Exactly solvable pieces for the spin-1 Heisenberg model on the bond-decorated hyperoctagon lattice

Spins 1 sit on the infinite hyperoctagon lattice with an extra site on every bond. Its 3D cell has ten sites (A1 to A4, B1 to B6), and B5(0,1,0) is B5 shifted by (0,1,0) cells. Each cell's twelve bonds are equivalent, with J = 1: A1–B1, A1–B5(0,1,0), A1–B6, A2–B1, A2–B2, A2–B3, A3–B2, A3–B4, A3–B5, A4–B3, A4–B4(−1,0,0), A4–B6(0,0,1).
H = Σ J Sᵢ·Sⱼ counts each bond once, with ħ = 1. Bound the ground-state energy per site, e.

Decimal bounds are rounded outwards (lower ones down, upper ones up). Gaps and percentages come from the printed numbers.

Let c be the mean of ⟨S·S⟩ over the bonds. There are 6/5 bonds per site, so e = (6/5)c. An operator inequality on a small piece, averaged over its symmetry copies, constrains c in any state. Minimizing e under such constraints gives a lower bound. A piece's sites are numbered as listed, and a sum of spins shares its letter with its quantum number.

Single bonds allow −2 ≤ c ≤ 1, so e ≥ −12/5, with the optimum c = −2.

Stars.
(a) On the three-arm star {A1, B1, B6, B5(0,1,0)}, K = S₂+S₃+S₄ and T = S₁+K give S₁·K = (1/2)T(T+1) − (1/2)K(K+1) − 1, with minimum −4 at (K, T) = (3, 2) (next −3 at (2, 1), then −2 at (1, 0)). Its three bonds give 3c ≥ −4, which the last optimum's −6 violates.
By (a), e = (2/5)(3c) ≥ −8/5, now at c = −4/3.

Trial states give upper bounds.
Put B1, B2, B3, B4, B5 and B6 down and A1, A2, A3 and A4 up in every cell. Then 12 of 12 bonds are antiparallel, so c = −1 and e ≤ −6/5 = −1.2.
On each antiparallel bond, with i up and j down, now apply exp(−2iθ SˣᵢSʸⱼ), and write s = sin θ, u = cos θ. These gates commute, and a partner of spin S shortens a site's mean spin by u^(2S). Summing 2S over a site's partners gives m = 6 (A1, A2, A3, A4) and 4 (B1, B2, B3, B4, B5, B6). With g = uᵐ⁻¹, a gated bond's ⟨S·S⟩ is multiplied by gᵢgⱼ + s(gᵢ + gⱼ):
  c = −u⁸ − su³ − su⁵
At s = 0.21, c ≈ −1.2188 and e ≤ −1.4625.

Each row keeps the pieces above it, except in the last column. Gaps run from the exact fractions above to the −1.4625 of the gated state, relative to its magnitude.
pieces added | inequalities kept for these pieces (the strongest for each left side) | e ≥ | gap | e ≥ from these and single bonds
single bonds | 2 | −2.4000 | 64% | −2.4000
stars | 1 | −1.6000 | 9.4% | −1.6000

So −1.6000 ≤ e ≤ −1.4625.